The best shape of cluster for the Hubbard model on the simple cubic lattice at n = 1

Spin-½ electrons move on an infinite three-dimensional lattice. The bond vectors, in the lattice basis, are (1,0,0), (0,1,0), (0,0,1). Each site has six bonds.

  H = −Σ_bonds t T_ij + Σ_sites (U/2) q_i²,

with T_ij = Σ_σ (c†_iσ c_jσ + h.c.) and q_i = n_i − 1. Here t = 1 and U = 5. There is n = 1 electron per site, and e is the ground-state energy per site.

Which of these clusters of seven sites gives the highest lower bound on e? Sites are named by position, so 100 is the site at (1,0,0).
  (a) 010 011 012 021 100 101 110
  (b) 001 002 010 012 101 110 111
  (c) 011 101 110 111 112 121 211
  (d) 000 001 002 010 011 102 111
  (e) 010 011 012 021 101 111 121
  (f) 000 001 002 010 011 101 102
  (g) 001 002 010 011 101 102 111
  (h) 000 001 002 010 011 100 101
  (i) 000 001 010 011 100 101 110

Bounds are rounded outwards (lower ones down, upper ones up), and a tiny safety margin can shift even round values. Gaps come from the printed numbers.

Averaging a ground state over the lattice's symmetries keeps its energy and gives equivalent terms equal means. So if a cluster operator h has the same total coefficient, for each type of term, as one cell of H, then e = ⟨h⟩, which is at least the lowest level λ of h over all sectors of particle number and Sᶻ. Particle–hole symmetry makes a chemical potential unnecessary. A cluster's means refer to the lowest state of h, or to a mixture if there are several. A cell has three bonds, so with the sites numbered as listed, equal weights are:
cluster | bonds | shape | weight of a bond | of a site
(a) | 12 17 23 24 56 57 | tree | 1/2 | 1/7
(b) | 12 15 24 36 57 67 | path | 1/2 | 1/7
(c) | 14 24 34 45 46 47 | star | 1/2 | 1/7
(d) | 12 14 23 25 36 45 57 | 4-ring, three dangling sites | 3/7 | 1/7
(e) | 12 23 24 26 47 56 67 | 4-ring, three dangling sites | 3/7 | 1/7
(f) | 12 14 23 25 26 37 45 67 | two 4-rings | 3/8 | 1/7
(g) | 12 14 15 26 34 47 56 57 | two 4-rings, one dangling site | 3/8 | 1/7
(h) | 12 14 16 23 25 27 45 67 | two 4-rings, one dangling site | 3/8 | 1/7
(i) | 12 13 15 24 26 34 37 56 57 | three 4-rings | 1/3 | 1/7

Upper bounds come from trial states. Uncorrelated sites, filled at random so as to minimize just the on-site terms, have energy 0. A Hartree–Fock state in a doubled cell (local spins up to 0.35, hardly any net spin) gives e ≤ −0.9527. Separate rods holding 2/3 of the bonds, in matrix-product states of bond dimension 50, give e ≤ −0.7181. A gap is the distance from a lower bound to −0.9527, relative to the energy 0.9527 gained over the uncorrelated sites.

N lists the particle numbers in one optimal mixture, with uncertified probabilities.
cluster | equal weights | optimized weights | gap | N | seconds
(a) | −2.8589 | −2.4326 | 155% | 6 (0.144), 7 (0.811), 8 (0.041), others (0.004) | 4
(b) | −2.9711 | −2.8178 | 196% | 6 (0.027), 7 (0.947), 8 (0.026) | 0.9
(c) | −1.9806 | −1.5001 | 57% | 4 (0.02), 5 (0.06), 6 (0.10), 7 (0.63), 8 (0.10), 9 (0.06), 10 (0.02), others (0.01) | 0.9
(d) | −2.5036 | −2.0869 | 119% | 6 (0.16), 7 (0.68), 8 (0.16) | 2
(e) | −2.4260 | −1.9878 | 109% | 6 (0.096), 7 (0.807), 8 (0.097) | 1
(f) | −2.0662 | −1.9001 | 99% | 7 | 0.6
(g) | −2.2133 | −2.0016 | 110% | 6 (0.07), 7 (0.86), 8 (0.07) | 1
(h) | −2.2212 | −1.9687 | 107% | 7 | 0.9
(i) | −2.0882 | −1.9685 | 107% | 7 | 0.7

Cluster (c) is best either way. More bonds do not settle it: (i) has 9, against 6 in (c). Reweighting helps (c) most, by 0.4805.

The weights of (b) round to
  h = −1.06(T_12 + T_67)/2 − 1.53(T_15 + T_57)/2 − 0.41(T_24 + T_36)/2 + 1.14(q_1² + q_7²)/2 + 0.67(q_2² + q_6²)/2 − 0.02(q_3² + q_4²)/2 + 0.71 q_5².
With 0, 1, 2, … electrons the lowest levels are about 2.50, 0.68, −0.83, −1.68, −2.38, −2.65, −2.817, −2.818, −2.817, −2.65, −2.38, −1.68, −0.83, 0.68, 2.50. The proved minimum gives e ≥ −2.8178.

The weights of (f) round to
  h = −2.27(T_12 + T_23 + T_25 + T_26)/4 − 0.73(T_14 + T_37 + T_45 + T_67)/4 + 0.41(q_1² + q_3² + q_5² + q_6²)/4 + 1.9 q_2² + 0.19(q_4² + q_7²)/2.
The levels are about 2.50, 0.05, −1.07, −1.42, −1.73, −1.79, −1.84, −1.900, −1.84, −1.79, −1.73, −1.42, −1.07, 0.05, 2.50. The proved minimum gives e ≥ −1.9001.

For (c), h is the sum over rows of the coefficient times the average of the operators.
operators | equal share | mean at equal shares (uncertified) | optimized coefficient, rounded
q_i², total 2.5:
  q_1², q_2², q_3², q_5², q_6², q_7² | 6/7 | 0.13 | 0
  q_4² | 1/7 | 0.45 | 2.5
The terms that leave no choice add −3(T_14 + T_24 + T_34 + T_45 + T_46 + T_47)/6.
The levels are about 2.50, −0.50, −1.500, −1.500, −1.500, −1.500, −1.500, −1.500, −1.500, −1.500, −1.500, −1.500, −1.500, −0.50, 2.50. The proved minimum gives e ≥ −1.5001. Equal weights let ⟨q_4²⟩ exceed ⟨q_1²⟩ by 0.32, and the optimum brings both to about 0.27.

The gap 0.5474 of (c) splits among the terms of H by the difference of their uncertified means:
term | coefficient per site | mean in the bound | in the best trial state | part of the gap
T_ij | −3 | 0.7273 | 0.5326 | 0.584
q_i² | 2.5 | 0.2727 | 0.2580 | −0.037

Two shapes can share H, each adding its own λ. Pairing (c) with (a), (b), (d), (e), (f), (g), (h) or (i) gains nothing at this precision.

Result: −1.5001 ≤ e ≤ −0.9527, a gap of 57%. The lower bound comes from cluster (c), as worked above.

With U tripled, the optimized bounds become (a) −1.2646, (b) −1.5036, (c) −0.7048, (d) −1.0741, (e) −0.9386, (f) −0.9278, (g) −1.0049, (h) −0.9198 and (i) −0.9637, so the lead is unchanged.